A Landau-level droplet of seven spin-polarized fermions at L = 55 with V₁, V₃ and V₅ repulsion: bounds from smaller clusters

Seven spin-polarized fermions in the plane are restricted to one Landau level, with orbitals of angular momentum 0, 1, 2, … and total angular momentum L = 55, which leaves 3,120 states. A pair of relative angular momentum m (odd) has the energy V_m = 1 at m = 1, 0.5 at m = 3, 0.25 at m = 5 and 0 beyond. Bound the least interaction energy E.

Bounds are rounded outwards (lower ones down, upper ones up), the certificate's constant down, and the first term of each S(x) up. Gaps come from the printed numbers.

The energy is Σ V_m n_m, where n_m ≥ 0 is the mean number of pairs with that m, so conditions on the n_m bound it from below. The m of the 21 pairs sum to 7/2 times the part of L that isn't in the centre of mass, so Σ m n_m ≤ 7·55/2 = 192.5, a mean m ≤ 55/6. That allows n₇ = 21, so it gives only E ≥ 0.

The guiding-centre structure factor at wave number √x is a mean square. Averaged over directions, that says S(x) = 3.5 exp(x/2) + Σ n_m L_m(x) ≥ 0, with Laguerre's L_m. With the first term rounded up, that optimum has S(0.5) ≈ 4.5 + 21·(−0.518) ≈ −6.4. Imposing it at 19 points up to x = 5 gives 2.61, at n₁ ≈ 2.00, n₃ ≈ 1.22, n₇ ≈ 13.18, n₁₉ ≈ 0.927 and n₂₁ ≈ 3.66 (rounded afterwards). The rounded certificate is V_m ≥ 0.6156 − 0.036 m + 0.5495 L_m(0.4) + 0.207 L_m(0.5) + 0.006428 L_m(3) for m = 1, 3, …, 55, so E ≥ 21·0.6156 − 0.036·192.5 − 0.5495·4.28 − 0.207·4.5 − 0.006428·15.69 ≥ 2.61.

Clusters give another bound. Let e_k(M) be the least energy of k particles with angular momentum M. Any k of the seven have the same energy per pair as the whole, and a mean internal M ≤ 55(k − 1)/6, so the lower convex hull of e_k over all M ≤ 55 bounds that energy. Only M near the mean are listed, but the hull also takes in the others, bounded by diagonalization or by the hull for k − 1.
k = 3, mean M ≤ 55/3: for M = 14 to 23, e₃ ≥ 0.4657, 0.1751, 0.1751, 0.1751, 0.0368, 0.0368, 0.0368, 0, 0, 0. The hull rests on M = 18 and 21, so E ≥ (21/3)·[(8/9)·0.0368 + (1/9)·0] ≥ 0.22.
k = 4, mean M ≤ 55/2: for M = 23 to 32, e₄ ≥ 0.8864, 0.8183, 0.8183, 0.5164, 0.5164, 0.5011, 0.5011, 0.258, 0.258, 0.258. The hull rests on M = 26 and 30, so E ≥ (21/6)·[(5/8)·0.5164 + (3/8)·0.258] ≥ 1.46.

From above, the best single configuration, in the orbitals 0, 1, 8, 10, 11, 12, 13, has n₁, n₃, …, n₁₅ ≈ 2.36, 3.40, 3.60, 2.94, 2.23, 1.08, 0.74, 0.76 and, from all its unrounded n_m, E ≤ 4.96. Diagonalization gives 1.75, 2.72, 3.37, 3.39, 2.50, 1.68, 1.19, 0.99 and E ≤ 3.96.
bound | largest matrix | E ≥ | gap/3.96 | time
pairs | 1 | 0.00 | 100% | –
pairs and S(x) | 1 | 2.61 | 34% | 50 ms
k = 3 | 44 | 0.22 | 94% | 10 ms
k = 4 | 297 | 1.46 | 63% | 80 ms

For L = 52 to 57, the best of these methods, rerun at each L, put E in [3.00, 4.28], [2.87, 4.13], [2.74, 4.07], [2.61, 3.96], [2.48, 3.75], [2.36, 3.65].